Ground state of a quantum graph with two independent loops and three Dirichlet ends

The wires are AB, AC, AD, BC, BE, CD, CF, EG, GH, DO, EO, GO of length 1. On each, the Hamiltonian is −d²/dx². At an end marked O, ψ = 0. At the vertices A to H, ψ is continuous and its outgoing slopes add up to zero. Bound the lowest level λ₁.

Bounds are rounded outwards (lower ones down, upper ones up), and the tabulated energies are rounded up. Gaps come from the printed bounds.

The total length is 12, and cutting CF or GH would isolate a part from O, so rearrangement onto an interval with one free end gives λ₁ ≥ π²/576 ≥ 0.0171.

The torsion function w solves −w″ = 1. Its vertex values, named after the vertices, obey Σ(own − neighbour's)/ℓ = Σℓ/2, summed over a vertex's wires, of lengths ℓ:

6A − 2B − 2C − 2D = 3
−2A + 6B − 2C − 2E = 3
−A − B + 4C − D − F = 2
−2A − 2C + 6D = 3
−2B + 6E − 2G = 3
−2C + 2F = 1
−2E + 6G − 2H = 3
−2G + 2H = 1

So (A, B, C, D, E, F, G, H) = (529, 500, 551, 404, 288, 595, 232, 276)/88.

wire | ℓ | w, with x from the first end | maximum | ∫w | ∫w²
AB | 1 | 529/88 + 15x/88 − x²/2 | 6.026 at x = 15/88 | 5.930 | 35.17
AC | 1 | 529/88 + 3x/4 − x²/2 | 6.293 at x = 3/4 | 6.220 | 38.69
AD | 1 | 529/88 − 81x/88 − x²/2 | 6.011 at A | 5.384 | 29.16
BC | 1 | 125/22 + 95x/88 − x²/2 | 6.261 at C | 6.055 | 36.69
BE | 1 | 125/22 − 21x/11 − x²/2 | 125/22 at B | 4.561 | 21.28
CD | 1 | 551/88 − 103x/88 − x²/2 | 6.261 at C | 5.509 | 30.59
CF | 1 | 551/88 + x − x²/2 | 6.7614 at F | 6.595 | 43.51
EG | 1 | 36/11 − 3x/22 − x²/2 | 36/11 at E | 3.038 | 9.26
GH | 1 | 29/11 + x − x²/2 | 69/22 at H | 98/33 | 8.84
DO | 1 | 101/22 − 45x/11 − x²/2 | 101/22 at D | 2.379 | 7.42
EO | 1 | 36/11 − 61x/22 − x²/2 | 36/11 at E | 1.720 | 3.85
GO | 1 | 29/11 − 47x/22 − x²/2 | 29/11 at G | 1.402 | 2.54

For a positive function, the least value of −w″/w is a lower bound (Barta), so λ₁ ≥ 1/max w ≥ 0.1478. As a trial state, w gives λ₁ ≤ ∫w/∫w² ≈ 51.76/267.0, at most 0.1939.

A bound on λ₂ comes from the trace of the Green function. Between vertices it is the inverse R of the conductance matrix, and 88R has the lower triangle

A: 89
B: 60 80
C: 67 60 89
D: 52 40 52 64
E: 24 32 24 16 48
F: 67 60 89 52 24 177
G: 12 16 12 8 24 12 56
H: 12 16 12 8 24 12 56 144

Setting ψ = 0 at all vertices lowers no level, and reduces Σ1/λₙ by T = Σℓ(Rᵤᵤ + Rᵤᵥ + Rᵥᵥ)/3 = (229 + 245 + 205 + 229 + 160 + 205 + 355 + 128 + 256 + 64 + 48 + 56)/264 = 545/66. It leaves the lowest levels π² and π². So 1/λ₁ ≤ T + 1/π², or λ₁ ≥ 0.1196, and 1/λ₂ ≤ T + 2/π² − 1/0.1939, or λ₂ ≥ 0.302.

With more digits, the energy of w is 51.761/267.02 ≈ 0.19385, and its variance is 12/267.02 − 0.19385² ≈ 0.00736. Temple's bound is 0.19385 − 0.00736/(0.302 − 0.19385), so λ₁ ≥ 0.1257, no better than Barta's 0.1478. Each further step solves −v″ = w and replaces w by v. The table gives its energy and variance, and Temple's bound both with λ₂ ≥ 0.302 and with λ₂ ≥ 0.692, which an exact count of levels proves.

step | upper | variance | lower, with 0.302 | with 0.692 | smaller gap/upper | time so far
1 | 0.19385 | 0.00736 | 0.1257 | 0.1790 | 7.7% | <1 ms
2 | 0.187793 | 0.000224 | 0.18583 | 0.18734 | 0.24% | 2 ms
3 | 0.1873906 | 1.6×10⁻⁵ | 0.187250 | 0.187358 | 0.017% | 3 ms
4 | 0.1873613 | 1.17×10⁻⁶ | 0.1873510 | 0.1873589 | 0.0013% | 6 ms